⁵⁰Ti in the f7/2–p3/2 shell model with a surface delta force

⁵⁰Ti is modelled as two protons and eight neutrons outside an inert ⁴⁰Ca core, in the finite basis of the orbits 0f7/2 and 1p3/2 at ε = 0 and 2.1 MeV. They interact only through the surface delta force −4πA δ(Ω₁₂), with all radial integrals set to 1 and A = 0.4 MeV for pairs of isospin 0 and 0.5 MeV for isospin 1. Bound the ground-state energy E, the lowest of 2,944 levels.

Bounds are rounded outwards (lower ones down, upper ones up). Gaps come from the printed numbers.

Diagonal elements of the interaction V, in MeV:
f7/2–f7/2, J = 0…7: −2.00, −0.84, −0.48, −0.39, −0.23, −0.38, −0.12, −0.65
f7/2–p3/2, J = 2…5: −0.55, −0.61, −0.05, −1.07 (T = 0) and −1.03, 0, −0.32, 0 (T = 1)
p3/2–p3/2, J = 0…3: −1.00, −0.48, −0.20, −0.48
Between J = 0 pairs in f7/2, p3/2, V ≈ [−2.00, −1.41; −1.41, −1.00].

Average over all determinants of protons (f7/2)², neutrons (f7/2)⁸. Pair counts times means of the unrounded V, isospin 0 then 1, are 9·(−0.5333) + 36·(−0.2857) for f7/2–f7/2. With Σε = 0, this centroid gives E ≤ −15.08.

H is the sum over 45 pairs of V + (ε₁ + ε₂)/9, whose lowest eigenvalues, with their (J, T), are at least −2.860 (0, 1), −1.522 (2, 1), −1.272 (5, 0) and −1.240 (3, 0). So E ≥ 45·(−2.860) ≥ −128.70. By Yang's bound one pair state holds at most 10·16/(2·24) = 10/3 pairs, so filling the multiplets gives E ≥ 10·(−2.860) + 35·(−1.522) ≥ −81.87.

Minimizing ⟨H⟩ over two-body density matrices that obey necessary conditions gives a lower bound. Coupled to good angular momentum, the matrix has 30 entries, with ⟨T²⟩ ≥ 12. D, Q and G require ⟨O†O⟩ ≥ 0 for O = aa, a†a† and a†a, and T1 and T2 require ⟨O†O + OO†⟩ ≥ 0 for a†a†a† and a†a†a, in blocks labelled by the rank and isospin of O. Where a row's optimum clearly violates a block not yet imposed, one is named. The last row gives up isospin averaging, to fix exactly Z = 2 valence protons.
conditions | blocks, largest size | E ≥ | gap | violated eigenvalue | time
D | 12, 3 | −128.69 | 2698% | G(1, 0): −3.7 | 20 ms
DQ | 24, 3 | −128.69 | 2698% | G(1, 0): −3.7 | 30 ms
DG | 28, 4 | −25.80 | 164% | T2(5/2, 1/2): −0.20 | 40 ms
DQG | 40, 4 | −25.80 | 164% | T2(5/2, 1/2): −0.20 | 50 ms
+T1 | 58, 12 | −24.04 | 121% | T2(1/2, 1/2): −0.17 | 0.1 s
+T2 | 79, 34 | −20.89 | 43% | – | 0.3 s
+sharp Z | 86, 68 | −19.42 | 6.9% | – | 2 s
From above, Hartree–Fock (0.1 s) gives −16.52 and diagonalization (2,944 states, 0.2 s) gives −19.14. So −19.42 ≤ E ≤ −19.14 MeV, with the lower bound from the +sharp Z row, whose own certificate isn't printed. Gaps to that upper bound are shares of 4.06 MeV, the trial state's gain below the centroid.

In the trial state, the DQG certificate's squares make up its gap of 6.66 MeV (D 53%, G 47%). Of its 16 G blocks, these matter most. Listed, from unrounded values, are the lowest eigenvalue at the DQ optimum, the MeV lost if the block is dropped, its squares' value in the trial state, and the main transitions in its leading square.
block | eigenvalue | loss | value | transitions
(3, 0) | −3.65 | 4.3 | 0.24 | 45% f7/2→f7/2, 33% p3/2→f7/2, 15% p3/2→p3/2
(1, 0) | −3.65 | 4.1 | 0.04 | 94% f7/2→f7/2, 6% p3/2→p3/2
(5, 0) | −3.65 | 3.9 | 0.69 | 63% p3/2→f7/2, 22% f7/2→p3/2, 15% f7/2→f7/2
(2, 1) | −0.78 | 0.39 | 0.81 | 62% p3/2→f7/2, 18% f7/2→f7/2, 18% p3/2→p3/2
(7, 0) | −3.65 | 0.36 | 0.11 | 100% f7/2→f7/2
(2, 0) | −3.13 | 0.28 | 0.30 | 53% p3/2→f7/2, 36% f7/2→f7/2, 7% p3/2→p3/2
(3, 1) | −0.91 | 0.20 | 0.90 | 52% p3/2→p3/2, 26% p3/2→f7/2, 15% f7/2→f7/2

The orbits' occupations (uncertified), and the number of pairs in the fullest J = 0 isotriplet, with I the total spin:
optimum | f7/2 | p3/2 | pairs | ⟨I²⟩
DQ | 7.30 | 2.70 | 45.00 | −1001.0
DQG | 8.02 | 1.98 | 2.70 | 0.0
+T1 | 7.79 | 2.21 | 2.83 | 0.0
+T2 | 8.68 | 1.32 | 2.05 | 2.2
Hartree–Fock | 9.27 | 0.73 | 1.34 | 12.0
diagonalization | 9.02 | 0.98 | 2.28 | 0

The lowest level of each of these spins, with the same H, has these two lower bounds and upper bound:
I | DQG | +T2, proton number fixed exactly | E ≤
0 | −25.80 | −19.42 | −19.14
2 | −25.68 | −19.23 | −17.86
4 | −25.38 | −18.74 | −17.05
6 | −24.90 | −17.89 | −16.52
8 | −24.23 | −16.58 | −14.62
10 | −23.27 | −14.79 | −13.59
These figures can't order I = 2 against I = 0. Above the I = 0 level, I = 4 lies at 0.40 to 2.37, I = 6 lies at 1.25 to 2.90 and I = 8 lies at 2.56 to 4.80 MeV, and I = 10 lies above it too.